Is there a complete gap above band 8 of a rectangular lattice with plane group pg?

An atom in the infinite continuum has H = −∇² + V with

V = 3 cos x + 2 sin x sin y − sin 2y.

The coordinates are the phases bᵢ·r of the cell's reciprocal basis, so ∇² = ∂x² + 1.5∂y², with energies in units of ħ²b₁²/2m. Reciprocal vectors G = (h, j) have integer entries, and |G|² = h² + 1.5j². Bound Δ = min E₉(k) − max E₈(k), over the whole Brillouin zone of the primitive cell.

Bounds are rounded outwards (lower ones down, upper ones up), and squared distances are rounded up. Percentages and bounds on Δ come from the printed numbers, unless marked “before rounding” or “by slope”.

Term by term V ≥ −(3×1 + 2×1 + 1×1) = −6, and subdividing the cell proves V ≥ v = −4.37. Treated as separate oscillators (uncertified), the wells give Δ ≈ 1.4.

well at (in units of π) | per primitive cell | V | curvatures κ | quanta √(2κ) | lowest level
(1.16, 0.30) | 2 | −4.36 | 2.97, 7.32 | 2.44, 3.83 | −1.23

Symmetry and time reversal leave 1/4 of the zone, a quadrilateral with corners Γ = (0, 0), X = (1/2, 0), Y = (0, 1/2) and S = (1/2, 1/2), where |k|² ≤ 5/8. Plane waves up to a cutoff give upper bounds. On the rest H(k) ≥ d(G) = (|G| − |k|max)² − 4.37. If every d exceeds 3.8, subtracting Σ V|G⟩⟨G|V/(d − 3.8) over them (Schur) gives a lower matrix, whose levels below 3.8 are lower bounds at every k. Where a coarse search puts the edges, the two matrices give:

G² up to | waves | least d | E₈ at (1/2, 1/5) | E₉ at (1/5, 3/10)
4 | 11 | (√5.5 − 0.791)² − 4.37 ≈ −2.0 | ≤ 3.893, no lower bound | ≤ 4.334, no lower bound
9 | 23 | (√10 − 0.791)² − 4.37 ≈ 1.3 | ≤ 2.990, no lower bound | ≤ 3.200, no lower bound
17.5 | 51 | (√22 − 0.791)² − 4.37 ≈ 10.8 | [2.802, 2.815] | [3.0697, 3.0760]
38.5 | 103 | (√40 − 0.791)² − 4.37 ≈ 26.3 | [2.808439, 2.808455] | [3.072843, 3.072857]

With 103 waves, the symmetry points and corners show that Δ ≤ 3.305 − 2.699 = 0.606:

k | levels for V = 0 | lower bands, roughly | E₈ | E₉
Γ | 0, 1 (×2), 3/2 (×2), 5/2 (×4) | −2.09, −1.20, −0.23, 0.63, 0.86, 1.72, 2.46 | [2.699, 2.700] | [3.536, 3.537]
X | 1/4 (×2), 7/4 (×4), 9/4 (×2), 15/4 (×4) | −2.09, −1.20, −0.23, 0.60, 0.87, 1.77, 2.67 | [2.693, 2.694] | [3.385, 3.386]
Y | 3/8 (×2), 11/8 (×4), 27/8 (×2), 35/8 (×8) | −1.77, −1.77, 0.30, 0.30, 1.64, 1.64, 2.15 | [2.149, 2.150] | [3.682, 3.683]
S | 5/8 (×4), 21/8 (×4), 29/8 (×4) | −1.77, −1.77, 0.28, 0.28, 1.65, 1.65, 2.35 | [2.348, 2.349] | [3.304, 3.305]

In between, use that H(k) − |k|² is affine in k. Cut the domain into six cells and freeze the eight lowest states of each centre. Their top Ritz value is at least E₈ and convex in k, so the corners prove E₈ ≤ 3.089:

corners | top Ritz value there
Γ, (0, 1/4), (1/4, 1/4) | 2.847, 2.799, 2.868
Γ, X, (1/4, 1/4) | 2.916, 3.089, 2.871
(0, 1/4), Y, (1/4, 1/4) | 2.827, 2.216, 2.857
(1/4, 1/4), Y, S | 2.874, 2.283, 2.577
(1/4, 1/4), X, (1/2, 1/4) | 2.896, 2.890, 2.919
(1/4, 1/4), (1/2, 1/4), S | 2.869, 2.839, 2.468

For E₉, cut the domain afresh, and in each cell add to the lower matrix a large multiple of the projector on the centre's eight lowest states. That has rank eight, so the least eigenvalue μ is still at most E₉. For any point c, μ − |k − c|² is concave in k, so its least value at the corners bounds the whole cell. With rounded entries this gives E₉ ≥ 2.884, as the worst cell keeps the better bound that the same test gave on a larger cell, from which it was cut:

corners | μ there | c | squared distance to c | least difference | bound kept from a larger cell
Γ, (0, 1/4), (1/4, 1/4) | 3.401, 2.984, 2.977 | (0.14, 0.25) | 0.114, 0.020, 0.013 | 2.964 | –
Γ, X, (1/4, 1/4) | 3.359, 3.113, 2.941 | (1/4, 1/4) | 0.157, 0.157, 0 | 2.941 | –
(0, 1/4), Y, (1/4, 1/4) | 2.937, 3.577, 2.897 | (0.21, 0.25) | 0.045, 0.138, 0.002 | 2.892 | –
(1/4, 1/4), Y, (1/4, 1/2) | 2.856, 3.621, 3.491 | (1/4, 1/4) | 0, 0.157, 0.094 | 2.856 | 2.884 on (1/4, 1/4), Y, S
(1/4, 1/4), (1/4, 1/2), S | 2.896, 3.467, 3.155 | (1/4, 1/4) | 0, 0.094, 0.157 | 2.896 | –
(1/4, 1/4), X, S | 3.011, 3.205, 2.973 | (0.41, 0.4) | 0.060, 0.249, 0.024 | 2.949 | –

Conversely, E₈ ≥ 2.809295 at about (0.500, 0.207) and E₉ ≤ 3.046807 at about (0.168, 0.271), both found by the bisection below, so Δ ≤ 0.237512. The slack is the distance to that, as a share of its size. Now bisect the worst cell repeatedly, each half keeping its parent's bound if that is better. Here the corner values and distances aren't rounded. For comparison, the last column uses only that √(E + 4.37) has slope at most 1 in k, with at least as many cells.

cells | max E₈ ≤ | min E₉ ≥ | Δ ≥ | slack | time | Δ ≥, by slope
2 + 2 | 4.079 | 1.997 | −2.082 | 977% | 42 ms | −4.381
6 + 6 | 3.089 | 2.884 | −0.205 | 186% | 0.2 s | −2.352
24 + 24 | 2.857 | 2.972 | 0.115 | 52% | 0.8 s | −0.933
100 + 100 | 2.8095 | 3.0440 | 0.2345 | 1.3% | 3.2 s | −0.230
400 + 400 | 2.809313 | 3.046772 | 0.237459 | 0.022% | 12 s | 0.079

So 0.237459 ≤ Δ ≤ 0.237512, and the gap is complete. Before rounding, the cutoff's uncertainty in the two levels behind the upper bound makes up 73% of this interval. Discarding the cells whose bounds rule them out puts the maximum within 0.018 of (0.5, 0.207) and the minimum within 0.037 of (0.168, 0.271), up to symmetry, so the gap is indirect. The symmetry points and corners alone overestimate Δ by at least 3.304 − 2.7 − 0.2376 = 0.3664. The oscillator estimate is about 5.9 times the gap.

The same proof at other depths gives:

V scaled by | max E₈ | min E₉ | Δ
0.25 | [3.737, 3.739] | [2.798, 2.799] | [−0.941, −0.938]
0.5 | [3.421, 3.423] | [2.818, 2.819] | [−0.605, −0.602]
0.75 | [3.087, 3.088] | [3.009, 3.010] | [−0.079, −0.077]
1 | [2.809295, 2.809313] | [3.046772, 3.046807] | [0.237459, 0.237512]

The gap opens between 0.75 and 1 times this depth.